Density-matrix bounds for the azidyl radical (N₃) as its N–N bonds stretch, (11e, 10o)

The model geometry is linear, with these bond lengths in Å: N1–N2, N2–N3 1.17. From there N1–N2 and N2–N3 are set to r = 1, 1.17, 1.4, 1.7, 2, 2.3 and 2.9 Å, the pieces moving rigidly. At each point H is the Coulomb Hamiltonian of 11 electrons in the 10 natural orbitals of a ²B₂g CASSCF/cc-pVDZ solution, with 5 inner orbitals (3 ag, 2 b₁u) kept full. The orbitals are instead those of ²Au at 2, 2.3 and 2.9 Å. This finite model is defined by its integrals in double precision, and its lower bounds say nothing about the continuum.

Orbitals at 1.17 Å (D2h labels; main atomic weights):
1 (ag): σ(N–N); N1/N3 2p 51%, N2 2s 47%
2 (b₁u): σ(N–N); N1/N3 2p 53%, N2 2p 45%
3 (b₂u): π(N–N); N2 2p 59%, N1/N3 2p 41%
4 (b₃u): π(N–N); N2 2p 61%, N1/N3 2p 39%
5 (b₃g), 6 (b₂g): nonbonding π; N1/N3 2p 99%
7 (b₂u): π*(N–N); N1/N3 2p 59%, N2 2p 41%
8 (b₃u): π*(N–N); N1/N3 2p 60%, N2 2p 39%
9 (ag): σ*(N–N); N2 2s 45%, N1/N3 2p 42%
10 (b₁u): σ*(N–N); N2 2p 39%, N1/N3 2p 36%

E(r) is H's lowest doublet eigenvalue, in millihartree (mEh) from −163.231 hartree. The correlation energy will mean its depth below Φ, the high-spin determinant of these orbitals with most weight in that state (or the lowest, where none has any). How do the lower bounds hold up along this path, and what do they prove about its shape?

Energy bounds are rounded outwards (lower ones down, upper ones up). The gaps and percentages that follow come from the printed numbers.

⟨H⟩ is linear in the one- and two-electron density matrices (the moments), so its minimum under conditions that every state obeys is a lower bound, here certified in interval arithmetic. The minimizing moments are called the optimum. With annihilators a, occupations n = a†a and their total N, ⟨B†B⟩ ≥ 0 for any linear combination B of monomials aa (D), a†a† (Q) or a†a (G). For aaa (T1) or a†aa (T2), the three-electron terms cancel in ⟨B†B + BB†⟩ ≥ 0. With S_z = S = 1/2, the sum rules are ⟨X(N↑ − 6)⟩ = ⟨X(N↓ − 5)⟩ = ⟨XS₊⟩ = 0 for X = 1 or a†a.

Full CI gives the trial state Ψ, which is numerically exact, so the gaps below are the lower bounds' own slack.
r | state | natural occupations | weight of Φ | correlation energy | E ≤
1 Å | ²B₂g | 1.99 1.99 1.98 1.96 1.96 1.00 0.05 0.04 0.02 0.01 | 0.93 | 158 | −8.371
1.17 Å | ²B₂g | 1.98 1.97 1.97 1.93 1.93 1.00 0.09 0.07 0.03 0.01 | 0.88 | 214 | −214.54
1.4 Å | ²B₂g | 1.97 1.94 1.94 1.87 1.87 0.99 0.18 0.14 0.06 0.03 | 0.79 | 306 | −127.75
1.7 Å | ²B₂g | 1.96 1.87 1.83 1.75 1.71 1.00 0.36 0.30 0.15 0.07 | 0.59 | 434 | 60.4
2 Å | ²Au | 2.00 1.64 1.22 1.22 1.01 1.01 1.00 0.77 0.77 0.36 | < 0.01 | 527 | 84.60
2.3 Å | ²Au | 2.00 1.41 1.11 1.11 1.00 1.00 1.00 0.89 0.89 0.59 | < 0.01 | 578 | 73.95
2.9 Å | ²Au | 2.00 1.15 1.03 1.03 1.00 1.00 1.00 0.97 0.97 0.85 | < 0.01 | 682 | 66.197
At 1.7 Å, 2 Å, 2.3 Å and 2.9 Å, Φ is a poor reference. It may lie well above the Hartree–Fock determinant, which would make the relative gaps there look smaller.

Lower bounds, with each gap as a share of the correlation energy:
r | DQ | DQG | DQG+T1 | DQG+T1+T2
1 Å | −962 (604%) | −41.8 (21%) | −24.11 (10%) | −9.521 (0.73%)
1.17 Å | −1800 (741%) | −260.6 (22%) | −238.0 (11%) | −217.49 (1.4%)
1.4 Å | −2874 (897%) | −195.8 (22%) | −167.1 (13%) | −137.40 (3.2%)
1.7 Å | −3482 (816%) | −33.9 (22%) | −4.6 (15%) | 33.1 (6.3%)
2 Å | −3569 (693%) | 36.7 (9.1%) | 57.1 (5.2%) | 74.11 (2.0%)
2.3 Å | −3671 (648%) | 52.3 (3.7%) | 66.28 (1.3%) | 71.51 (0.42%)
2.9 Å | −3795 (566%) | 62.72 (0.51%) | 65.571 (0.092%) | 66.087 (0.016%)
mean seconds | 1.3 | 2.0 | 4.6 | 33

Next is the DQG optimum, uncertified. An eigenvalue is the least value of a condition's mean square over B with coefficients of norm 1 (– if above −10⁻⁵). At every point another doublet is so close that the optimum may resemble a mixture of states.
r | DQG gap | largest difference from Ψ's occupations | T1 eigenvalue | T2 eigenvalue | gap closed by T1
1 Å | 33.429 | 0.44 | −0.015 | −0.016 | 53%
1.17 Å | 46.06 | 0.44 | −0.024 | −0.031 | 49%
1.4 Å | 68.05 | 0.43 | −0.041 | −0.052 | 42%
1.7 Å | 94.3 | 0.42 | −0.069 | −0.086 | 31%
2 Å | 47.9 | 0.17 | −0.096 | −0.14 | 43%
2.3 Å | 21.65 | 0.11 | −0.10 | −0.15 | 65%
2.9 Å | 3.477 | 0.073 | −0.12 | −0.19 | 82%

At 1.17 Å, Ψ has the leading weights |2222210000⟩ 0.885, |2221210100⟩ 0.020, |2222012000⟩ 0.015 (digits are occupations of that point's natural orbitals, in order). The DQG optimum violates T1, for example on orbitals 4 [π(N–N)], 6 [nonbonding π] and 8 [π*(N–N)]. For B = a₈↓a₆↓a₄↓ (braces are anticommutators), {B†, B} = n₄↓n₆↓n₈↓ + (1−n₄↓)(1−n₆↓)(1−n₈↓) = 1 − n₄↓ − n₆↓ − n₈↓ + n₄↓n₆↓ + n₄↓n₈↓ + n₆↓n₈↓ has the mean 0.002 in Ψ, but −0.023 in that optimum. Alone, this inequality gives E ≥ −259.2, closing 3.0% of the gap.

That optimum also violates T2, for example on orbitals 5, 6 [nonbonding π] and 7, 8 [π*(N–N)]. Take B₁ = a†₆↑a₅↓a₅↑ and B₂ = a†₈↑a₇↑a₅↓.
rounded mean of | Ψ | DQG
{B₁†, B₁} = n₅↑n₅↓(1−n₆↑) + (1−n₅↑)(1−n₅↓)n₆↑ = n₆↑ + n₅↑n₅↓ − n₅↑n₆↑ − n₅↓n₆↑ | 0.034 | 0.048
{B₂†, B₂} = n₅↓n₇↑(1−n₈↑) + (1−n₅↓)(1−n₇↑)n₈↑ | 0.029 | 0.002
{B₁†, B₂} = −[n₅↓ + (1−n₅↓)]a†₅↑a†₈↑a₇↑a₆↑ = −a†₅↑a†₈↑a₇↑a₆↑ | 0.022 | 0.037
In the last column the cross term's size exceeds the Cauchy–Schwarz limit √(0.048×0.002) = 0.010. For B = B₁ − B₂, ⟨B†B + BB†⟩ = 0.048 + 0.002 − 2×0.037 = −0.024, against 0.019 in Ψ. Alone, this 2×2 block gives E ≥ −260.3, closing 0.7% of the gap.

At 1.7 Å, where the DQG gap is largest in mEh, Ψ has the leading weights |2222210000⟩ 0.588, |2222110100⟩ 0.066, |2220212000⟩ 0.038. The DQG optimum violates T1, for example on orbitals 2 [π(N–N)], 4 [nonbonding π] and 7 [π*(N–N)]. For B = a₇↓a₄↓a₂↓, {B†, B} = n₂↓n₄↓n₇↓ + (1−n₂↓)(1−n₄↓)(1−n₇↓) = 1 − n₂↓ − n₄↓ − n₇↓ + n₂↓n₄↓ + n₂↓n₇↓ + n₄↓n₇↓ has the mean 0.010 in Ψ, but −0.059 in that optimum. Alone, this inequality gives E ≥ −33.7, closing 0.2% of the gap.

That optimum also violates T2, for example on orbitals 4, 6 [nonbonding π] and 8 [π*(N–N)]. Take B₁ = a†₆↑a₈↓a₄↓ and B₂ = a†₈↑a₆↓a₄↓.
rounded mean of | Ψ | DQG
{B₁†, B₁} = n₄↓(1−n₆↑)n₈↓ + (1−n₄↓)n₆↑(1−n₈↓) = n₆↑ − n₄↓n₆↑ + n₄↓n₈↓ − n₆↑n₈↓ | 0.095 | 0.468
{B₂†, B₂} = n₄↓n₆↓(1−n₈↑) + (1−n₄↓)(1−n₆↓)n₈↑ | 0.056 | 0.010
{B₁†, B₂} = −[n₄↓ + (1−n₄↓)]a†₈↑a†₈↓a₆↓a₆↑ = −a†₈↑a†₈↓a₆↓a₆↑ | 0.009 | 0.151
In the last column the cross term's size exceeds the Cauchy–Schwarz limit √(0.468×0.010) = 0.068. For B = B₁ − 3B₂, ⟨B†B + BB†⟩ = 0.468 + 9×0.010 − 6×0.151 = −0.348, against 0.545 in Ψ. Alone, this 2×2 block gains next to nothing.

At 2.9 Å, Ψ has the leading weights |2111211110⟩ 0.015, |2211011111⟩ 0.015, |2111121101⟩ 0.014. The DQG optimum violates T2, for example on orbitals 2 [σ(N–N)], 5 [nonbonding σ] and 10 [σ*(N–N)]. Take B₁ = a†₁₀↓a₅↑a₂↑ and B₂ = a†₁₀↓a₁₀↑a₅↑.
rounded mean of | Ψ | DQG
{B₁†, B₁} = n₂↑n₅↑(1−n₁₀↓) + (1−n₂↑)(1−n₅↑)n₁₀↓ = n₁₀↓ + n₂↑n₅↑ − n₂↑n₁₀↓ − n₅↑n₁₀↓ | 0.383 | 0.466
{B₂†, B₂} = n₅↑n₁₀↑(1−n₁₀↓) + (1−n₅↑)(1−n₁₀↑)n₁₀↓ | 0.176 | 0.012
{B₁†, B₂} = −[n₅↑(1−n₁₀↓) − (1−n₅↑)n₁₀↓]a†₂↑a₁₀↑ = −(n₅↑ − n₁₀↓)a†₂↑a₁₀↑ | 0.003 | 0.195
In the last column the cross term's size exceeds the Cauchy–Schwarz limit √(0.466×0.012) = 0.075. For B = B₁ − 2B₂, ⟨B†B + BB†⟩ = 0.466 + 4×0.012 − 4×0.195 = −0.266, against 1.075 in Ψ. Alone, this 2×2 block gains next to nothing.

One point's lower bound and another's upper bound enclose E(2.9 Å) − E(1.17 Å), which the trial energies put at 280.737.
conditions | at least | at most | width over that
DQG | 62.72 − (−214.54) = 277.26 | 66.197 − (−260.6) = 326.797 | 18%
DQG+T1 | 65.571 − (−214.54) = 280.111 | 66.197 − (−238.0) = 304.197 | 8.6%
DQG+T1+T2 | 66.087 − (−214.54) = 280.627 | 66.197 − (−217.49) = 283.687 | 1.1%
DQG proves that 1.17 Å is the lowest of these points in this orbital space, whereas DQ cannot rule out 1 Å, 1.4 Å, 1.7 Å, 2 Å, 2.3 Å or 2.9 Å.